A trapped particle with a non-parabolic dispersion

(a) A particle in two dimensions has the energy K + 9r², with ħ = 1 and K = 81p² + 90/(1 + p²) − 9/(1 + p²)², where p is the size of its momentum. Enclose its lowest level, written 9E₀.
(b) As in (a), with K = 81p² + 90/(1 + p²) − 144/(1 + p²)².

Bounds are rounded outwards (lower ones down, upper ones up). Gaps and percentages come from the rounded numbers as printed.

(a) In momentum space the trap acts as the kinetic energy and K as the potential. Renaming p as r and dividing by 9 gives H = −∇² + V. Here V = 9r² + 10/(1 + r²) − 1/(1 + r²)². The ground state has no node, so work among radial states. Here ∇²ψ = ψ″ + ψ′/r, with weight r. Put y = 1/(1 + r²) ∈ (0, 1], so that y′ = −2ry², r² = 1/y − 1 and V = 9/y − 9 + 10y − y².

For real W(r), integrating ‖ψ′ + Wψ‖² by parts gives H = A†A + U, with A = d/dr + W and U = V + div W − W², where div W = W′ + W/r. As A†A ≥ 0, E₀ ≥ inf U, and a number lies under U if the difference can be written with no negative term.

With W = ar, U = (9 − a²)/y + a² + 2a − 9 + 10y − y², and inf U is largest near a = 2.22. For W = 7r/3,
  div W = 14/3 and W² = 49/(9y) − 49/9
  U = 32/(9y) + 10/9 + 10y − y²
  y(U − 316/25) = 32/9 − 2594y/225 + 10y² − y³ = (y − 2/3)²(4991/900 − y) + (2809/900)(y − 94/159)² ≥ 0
so E₀ ≥ 316/25 = 12.64.

Upper bound. The mean energy of any trial state is at least E₀. The state ψ = y^a has ⟨yⁿ⁺¹⟩/⟨yⁿ⟩ = (2a + n − 1)/(2a + n), and kinetic energy 2a(2a − 1)/(2a + 1). So ⟨H⟩ = 2a(2a − 1)/(2a + 1) + 9(2a − 1)/(2(a − 1)) − 9 + 5(2a − 1)/a − (2a − 1)/(2a + 1), which has a minimum near a = 2.29, and a = 2 gives E₀ ≤ 12/5 + 27/2 − 9 + 15/2 − 3/5 = 69/5 = 13.8.

A more flexible state does better. Take ψ = (1 − 2y/3)φ with φ = y³, so that ψ′/φ = r(16y²/3 − 6y). Averaging over the normalized φ², ⟨yⁿ⁺¹⟩/⟨yⁿ⟩ = (n + 5)/(n + 6), so ⟨1/y⟩ = 5/4, ⟨y⟩ = 5/6, ⟨y²⟩ = 5/7, ⟨y³⟩ = 5/8 and ⟨y⁴⟩ = 5/9. Then
  norm = ⟨1 − 4y/3 + 4y²/9⟩ = 1 − 10/9 + 20/63 = 13/63
  kinetic = ⟨36y − 100y² + 832y³/9 − 256y⁴/9⟩ = 30 − 500/7 + 520/9 − 1280/81 = 310/567
  potential = ⟨9/y − 21 + 26y − 55y²/3 + 52y³/9 − 4y⁴/9⟩ = 45/4 − 21 + 65/3 − 275/21 + 65/18 − 20/81 = 4957/2268
and E₀ ≤ (310/567 + 4957/2268)/(13/63) = 6197/468 < 13.25.

So 12.64 ≤ E₀ ≤ 13.25, a gap of 15% of the zero-point energy (4.07). Numerically (uncertified) E₀ ≈ 13.070. On the same scale the lower bound misses it by 11%, and the upper bounds 13.80 and 13.25 by 18% and 4.4%.

(b) Here V = 9r² + 10/(1 + r²) − 16/(1 + r²)². Put y = 1/(1 + r²) ∈ (0, 1], so that y′ = −2ry², r² = 1/y − 1 and V = 9/y − 9 + 10y − 16y².

With W = ary, U = 9/y − 9 + (10 − a²)y + (a² + 2a − 16)y², and inf U is largest near a = 4.68. For W = 5ry,
  div W = 10y² and W² = 25y − 25y²
  U = 9/y − 9 − 15y + 19y²
  y(U − 59/25) = 9 − 284y/25 − 15y² + 19y³ = 19y(y − 4/5)² + (77/5)(y − 42/55)² + 27/1375 ≥ 0
so E₀ ≥ 59/25 = 2.36.

With W = r(a + by), U = (9 − a²)/y + a² − 2ab + 2a − 9 + (2ab − b² + 10)y + (b² + 2b − 16)y², and inf U is largest near a = 2.40 and b = 2.23. For W = r(73/30 + 11y/5),
  div W = 73/15 + 22y²/5 and W² = 5329/(900y) + 4307/900 − 88y/15 − 121y²/25
  U = 2771/(900y) − 8027/900 + 238y/15 − 169y²/25
  y(U − 49/15) = 2771/900 − 10967y/900 + 238y²/15 − 169y³/25 = (1 − y)[(169/25)(y − 683/1014)² + 181/15210] ≥ 0
so E₀ ≥ 49/15 > 3.266.

Upper bound. The state ψ = y^a has ⟨yⁿ⁺¹⟩/⟨yⁿ⟩ = (2a + n − 1)/(2a + n), and kinetic energy 2a(2a − 1)/(2a + 1). So ⟨H⟩ = 2a(2a − 1)/(2a + 1) + 9(2a − 1)/(2(a − 1)) − 9 + 5(2a − 1)/a − 16(2a − 1)/(2a + 1), which has a minimum near a = 2.97, and a = 3 gives E₀ ≤ 30/7 + 45/4 − 9 + 25/3 − 80/7 = 289/84 < 3.441.

A more flexible state does better. Take ψ = (1 − 2y/3)φ with φ = y⁴, so that ψ′/φ = r(20y²/3 − 8y). Averaging over the normalized φ², ⟨yⁿ⁺¹⟩/⟨yⁿ⟩ = (n + 7)/(n + 8), so ⟨1/y⟩ = 7/6, ⟨y⟩ = 7/8, ⟨y²⟩ = 7/9, ⟨y³⟩ = 7/10 and ⟨y⁴⟩ = 7/11. Then
  norm = ⟨1 − 4y/3 + 4y²/9⟩ = 1 − 7/6 + 28/81 = 29/162
  kinetic = ⟨64y − 512y²/3 + 1360y³/9 − 400y⁴/9⟩ = 56 − 3584/27 + 952/9 − 2800/99 = 224/297
  potential = ⟨9/y − 21 + 26y − 100y²/3 + 232y³/9 − 64y⁴/9⟩ = 21/2 − 21 + 91/4 − 700/27 + 812/45 − 448/99 = −931/5940
and E₀ ≤ (224/297 − 931/5940)/(29/162) = 10647/3190 < 3.338.

So 3.266 ≤ E₀ ≤ 3.338, a gap of 0.77% of the zero-point energy (9.31). Numerically (uncertified) E₀ ≈ 3.3081. On the same scale the lower bounds 2.360 and 3.266 miss it by 10% and 0.45%, and the upper bounds 3.441 and 3.338 by 1.4% and 0.32%.